Extinction rate of a population with dormancy

Each site of an infinite chain is empty (0) or holds a particle (active, A, or dormant, D). Strings of adjacent sites change as follows:
A → 0 at rate 1
A → D at rate 1.5
D → A at rate 0.75
A0 → AA and 0A → AA at rate 0.25 each
D → 0 at rate 1
Bound the gap α above the empty state: the supremum of the rates at which the mean particle number decays exponentially from every finite start.

Bounds are rounded outwards (lower ones down, upper ones up). Percentages come from the printed bounds.

Let [w] count the occurrences of a pattern w, with * for any site, and let a prime denote the expected rate of change. Empty sites can be eliminated, as in [A0] = [A] − [AA] − [AD]. Then
[A]′ = −2[A] + 0.75[D] − 0.5[AA] − 0.25[AD] − 0.25[DA]
[D]′ = 1.5[A] − 1.75[D]
[AA]′ = 0.5[A] − 5.5[AA] + 0.5[AD] + 0.5[DA] + 0.5[A*A] − 0.5[AAA] − 0.5[ADA]
[AD]′ = 1.5[AA] − 4.25[AD] + 0.75[DD] + 0.25[A*D] − 0.25[AAD] − 0.25[ADD]
[DA]′ = 1.5[AA] − 4.25[DA] + 0.75[DD] + 0.25[D*A] − 0.25[DAA] − 0.25[DDA]
[DD]′ = 1.5[AD] + 1.5[DA] − 3.5[DD]

Lower bounds. These equations need not close. It is enough to find a combination F, at least a multiple of the particle number, with F′ ≤ −γF in every finite configuration; then α ≥ γ.
- F = 5[A] + 4[D] has F′ = −4[A] − 3.25[D] − 2.5[AA] − 1.25[AD] − 1.25[DA]. On the configurations A, D, AA, AD, DA, DD, −F′/F is 0.80, 0.81, 1.05, 0.94, 0.94, 0.81. In general −F′ − 0.8F = 0.05[D] + 2.5[AA] + 1.25[AD] + 1.25[DA] ≥ 0, so α ≥ 0.8.
- F = 15[A] + 12[D] − 3[AA] − 2[AD] − 2[DA] − [DD] = 12[A] + 11[D] + 2[0A] + [0D] + [A0] has F′ = −13.5[A] − 9.75[D] + 3[AA] + 1.75[AD] + 1.75[DA] + 0.5[DD] − 1.5[A*A] − 0.5[A*D] + 1.5[AAA] + 0.5[AAD] + 1.5[ADA] + 0.5[ADD] − 0.5[D*A] + 0.5[DAA] + 0.5[DDA]. On the configurations A, D, AA, AD, DA, DD, −F′/F is 0.90, 0.81, 0.89, 0.86, 0.86, 0.83. In general −F′ − 0.81F = 0.78[A] + 0.03[D] + 0.13[0A] + 0.44[A0] + 0.31[AD] + 0.31[DD] + 1.5[A0A] + 0.5[A0D] + 0.5[D0A] ≥ 0, so α ≥ 0.81.

Upper bounds. Ending the process once its particles span more than 2 sites only speeds the decay. The shapes A, D, AA, AD, DA, DD then have the generator G = [[−3,1.5,0.5,0,0,0], [0.75,−1.75,0,0,0,0], [2,0,−5.5,1.5,1.5,0], [1,1,0.75,−4.5,0,1.5], [1,1,0.75,0,−4.5,1.5], [0,2,0,0.75,0.75,−3.5]]. The vector f = (13, 12, 18, 19, 19, 20) has −Gf = (12, 11.25, 16, 17, 17, 17.5) ≤ 0.938f, so α ≤ 0.938. Widths 1, 2, 3, 5, 7 with f optimized give 1.15, 0.927, 0.868, 0.85026, 0.849511 (the last in 2 s).

An F with F′ ≥ −γF likewise gives α ≤ γ. Linear programs over the patterns up to each length, verified in integers, give:
length | α ≥ | α ≤ | seconds
1 | 0.806 | 1.00 | 0.2
2 | 0.84902 | 0.877 | 0.2
3 | 0.849460 | 0.8549 | 0.3
4 | 0.849470 | 0.8506 | 0.7
5 | 0.849470 | 0.84969 | 10

So 0.849470 ≤ α ≤ 0.849511, a width of 0.0048% of the upper bound. Counts of single sites reach 95% of the upper bound.